An exciton in a spherical nanocrystal with an ionized donor

An electron (1) and a hole (2) have the mass ratio m₂/m₁ = 3. In excitonic units, without image forces, H = −0.375∇₁² − 0.125∇₂² − 1/r₁ + 1/r₂ − 1/r₁₂, in the continuum ball r < 0.5, with ψ = 0 at its wall. Enclose E, the lowest L = 0 level.

Bounds are rounded outwards (lower ones, floors and orbital energies down, and upper ones and Ritz values up). Gaps and differences come from the printed numbers.

With T₁ and T₂ the kinetic terms, 0.2T₁ + 0.01T₂ − 1/r₁₂ is hydrogen-like with 1/μ = 0.1525, so it's at least −μ/2 ≥ −3.28. The rest, with 0.8T₁ and 0.99T₂, has independent particles. Their orbitals, bounded by local energies and named as in hydrogen, put floors under the first levels. The last column is an estimate from above, from the largest basis below.
level | orbitals | their energies | floor | Ritz value
1 | 1s 1s | 6.76, 9.40 | 12.88 | 15.62
2 | 1s 2s | 6.76, 25.53 | 29.01 | 31.74
3 | 2p 2p | 20.49, 13.61 | 30.82 | 36.44
4 | 2s 1s | 41.05, 9.40 | 47.17 | 56.90
5 | 2p 3p | 20.49, 34.17 | 51.38 | 57.55
Given a floor ρ under level 2, Temple's inequality is E ≥ ⟨H⟩ − variance/(ρ − ⟨H⟩) for ⟨H⟩ < ρ. Lehmann's method optimizes it, and can use any later floor that exceeds the previous level's Ritz value, as at levels 2 and 4.

Let x₁, x₂ and x₁₂ be the distances in units of the radius. Trial functions are (1 − x₁)(1 − x₂) times a polynomial Q in them.
Q = 1 has, in the unit ball, ⟨−½∇₁²⟩ = 5, ⟨−½∇₂²⟩ = 5, ⟨1/x₁⟩ = 5/2, ⟨1/x₂⟩ = 5/2 and ⟨1/x₁₂⟩ = 25/14. In H these count 3, 1, −2, 2 and −2 times. So ⟨H⟩ ≈ 15.000 + 5.000 − 5.000 + 5.000 − 3.571, and E ≤ 16.43. With variance 66.99, Temple subtracts 66.99/12.58: E ≥ 11.10, which is weaker than level 1's floor.
Q = 2 + 2x₂ − x₁₂ has ⟨−½∇₁²⟩ = 19008/3749, ⟨−½∇₂²⟩ = 39171/7498, ⟨1/x₁⟩ = 19603/7498, ⟨1/x₂⟩ = 16579/7498 and ⟨1/x₁₂⟩ = 14197/7498. So ⟨H⟩ ≈ 15.2105 + 5.2242 − 5.2289 + 4.4222 − 3.7869, and E ≤ 15.85. With variance 21.56, Temple subtracts 21.56/13.17: E ≥ 14.20.
Q = 9 + 8x₁ + 39x₂ − 8x₁₂ − 9x₁² − 5x₁x₂ − 24x₂² − 2x₂x₁₂ + 3x₁₂² has ⟨−½∇₁²⟩ ≈ 5.04265, ⟨−½∇₂²⟩ ≈ 5.12080, ⟨1/x₁⟩ ≈ 2.63155, ⟨1/x₂⟩ ≈ 2.19764 and ⟨1/x₁₂⟩ ≈ 1.87883. So ⟨H⟩ ≈ 15.128 + 5.121 − 5.263 + 4.395 − 3.758, and E ≤ 15.63. With variance 1.684, Temple subtracts 1.684/13.39: E ≥ 15.49.

All Q up to a given degree, with gaps relative to ⟨1/r₁₂⟩ ≈ 3.78:
degree | functions | level whose floor is used | Lehmann lower | Ritz upper | relative gap | seconds, given the integrals
0 | 1 | 2 | 11.1 | 16.43 | 1.4 | 0.008
1 | 4 | 2 | 14.4 | 15.83 | 0.38 | 0.01
2 | 10 | 2 | 15.561 | 15.6224 | 0.016 | 0.01
3 | 20 | 4 | 15.6125 | 15.61658 | 0.0011 | 0.01
4 | 35 | 4 | 15.61542 | 15.615711 | 7.7e-5 | 0.01
5 | 56 | 4 | 15.615639 | 15.6156818 | 1.1e-5 | 0.02
7 | 120 | 4 | 15.6156751 | 15.61567888 | 1.0e-6 | 0.02
9 | 220 | 4 | 15.61567812 | 15.61567877 | 1.7e-7 | 0.06
The first of these printed bounds to beat the floor 12.88 is at degree 1.

At degree 5, keeping only some powers of x₁₂, with the best Ritz value standing for E:
powers | functions | Lehmann | Ritz | E − Lehmann | Ritz − E
0 only | 21 | 15.31 | 15.73 | 0.31 | 0.11
0, 2, 4 | 34 | 15.50 | 15.631 | 0.12 | 0.015
0, 1 | 36 | 15.592 | 15.6204 | 0.024 | 0.0047

The best function's kinetic energies are 15.13 and 5.121, and the central charge contributes −5.260 and 4.395 (uncertified). As the radius varies:
radius | lower | upper
0.3 | 48.3107 | 48.3108
0.4 | 25.8186 | 25.8187
0.5 | 15.6156 | 15.6157
0.6 | 10.1862 | 10.1863